A moment hierarchy for Ni₂₀ as an elongated square cupola

All 20 sites are Ni²⁺ (s = 1). H = Σ J Sᵢ·Sⱼ over 36 bonds (model values, cm⁻¹):
J = 4 on the path 1–2–…–8, the path 9–10–…–16, 1–8, 1–9, 1–17, 2–10, 2–17, 3–11, 3–18, 4–12, 4–18, 5–13, 5–19, 6–14, 6–19, 7–15, 7–20, 8–16, 8–20, 9–16, 17–18, 17–20, 18–19, 19–20
It has 3.5×10⁹ states and 8 site symmetries. Enclose its ground-state energy E₀.

Bounds are rounded outwards (lower ones down, upper ones up). Gaps and percentages come from the printed bounds.

Luttinger–Tisza. As a matrix, J + diag(μ) ⪰ 0 for μ = 12.27 on {1…8}, 11.76 on {9…16} and 10.94 on {17,18,19,20}. Then H + ½Σ μSᵢ² is a sum of squares, and E₀ ≥ −½Σ μ s(s+1) = −½(8×12.27×2 + 8×11.76×2 + 4×10.94×2) ≥ −236.00. With s² instead, unentangled states have ⟨H⟩ ≥ −118.00.

Or split H into solvable pieces and their symmetry images, and add up the minima. S(A) sums the spins on the sites A:
  2 S₁·S(2,8,9,17) ≥ −2×1×(4 + 1) = −10 [8 images]
  2 S₁₇·S(1,2,18,20) ≥ −2×1×(4 + 1) = −10; likewise S₁₈·S(3,4,17,19), S₁₉·S(5,6,18,20) and S₂₀·S(7,8,17,19)
  2 S₉·S(1,10,16) ≥ −2×1×(3 + 1) = −8 [8 images]
Pairs in several pieces get their full J: 2×2 = 4 on 1–2, 1–8, 1–9, 1–17, 9–10, 9–16, 17–18 (and pairs equivalent by symmetry). So E₀ ≥ −8×10 − 4×10 − 8×8 = −184. Luttinger–Tisza's optimum would make 2 S₉·S(1,10,16) ≈ −11.8, below its minimum.

Singlets on 1–17, 2–3, 4–18, 5–13, 6–19, 7–20, 8–16, 9–10, 11–12, 14–15 give E₀ ≤ −10×8 = −80.

Matrix-product states of spin 0 keeping 10, 30, 100 and 300 multiplets (19 s) certify E₀ ≤ −144.35, −149.53, −150.80 and −150.93. From below, minimize ⟨H⟩ over moments that obey ⟨O†O⟩ ≥ 0 for O in a growing span of operators, and two commutator conditions that any ground state meets. Quadratics are Sᵢ·Sⱼ, Sᵢ×Sⱼ and the symmetric traceless tensors SᵢᵃSⱼᵇ (also with i = j). Gaps are relative to the best trial energy, −150.93:
  the identity and the 20 spins, which is Luttinger–Tisza with the best μ (30 moments, <0.1 s): E₀ ≥ −235.88, gap 56%
  + quadratics on the 36 bonds (387 moments, 0.3 s): E₀ ≥ −156.89, gap 3.9%
  + quadratics on 94 pairs within distance 2 (1463 moments, 3 s): E₀ ≥ −155.51, gap 3.0%
  + quadratics on all 190 pairs (2390 moments, 20 s): E₀ ≥ −154.76, gap 2.5%
  + ⟨[H, Sᵢ·Sⱼ×Sₖ]⟩ = 0 (2390 moments, 18 s): E₀ ≥ −154.70, gap 2.5%
  + ⟨[O†, [H, O]]⟩ ≥ 0 (2390 moments, 52 s): E₀ ≥ −153.98, gap 2.0%
So −7.699 ≤ E₀/20 ≤ −7.546. Entanglement gains at least −118 + 150.93 = 32.93 cm⁻¹, and the enclosure's width, 3.05, is 9.3% of that.

The quadratics gain 81.12 in reaching −154.76. That bound falls to −160.95 (8% of the gain lost) without Sᵢ·Sⱼ, falls to −186.86 (40% of the gain lost) without Sᵢ×Sⱼ and falls to −154.82 (under 1% of the gain lost) without the tensors.

Uncertified mean ⟨Sᵢ·Sⱼ⟩ in the last relaxation (trial state in brackets), for 52 of the 190 pairs:
  distance 1: −0.879 (−0.908) on 4 pairs like 1–2, −1.290 (−1.294) on 4 pairs like 1–8, −1.281 (−1.274) on 8 pairs like 1–9, −0.531 (−0.427) on 8 pairs like 1–17, −1.208 (−1.192) on 4 pairs like 9–10, −1.269 (−1.258) on 4 pairs like 9–16, −1.354 (−1.378) on 4 pairs like 17–18
  distance 2: 0.584 (0.616) on 8 pairs like 1–3
  distance 3: −0.709 (−0.701) on 4 pairs like 1–4
  distance 4: 0.664 (0.663) on 4 pairs like 1–5
The pieces' gap of 22% arises as the trial state's unrounded correlations give 2 S₁·S(2,8,9,17) ≈ −7.8 against −10, 2 S₁₇·S(1,2,18,20) ≈ −7.2 against −10 and 2 S₉·S(1,10,16) ≈ −7.45 against −8.

With ⟨H⟩ at most the trial energy, quadratics and commutators certify that in any ground state ⟨Sᵢ·Sⱼ⟩, averaged over the 8 pairs like 1–17, is in [−0.807, −0.226], out of [−2, 1]. Likewise S(S+1) ≤ 4.8, so the total spin is at most 1.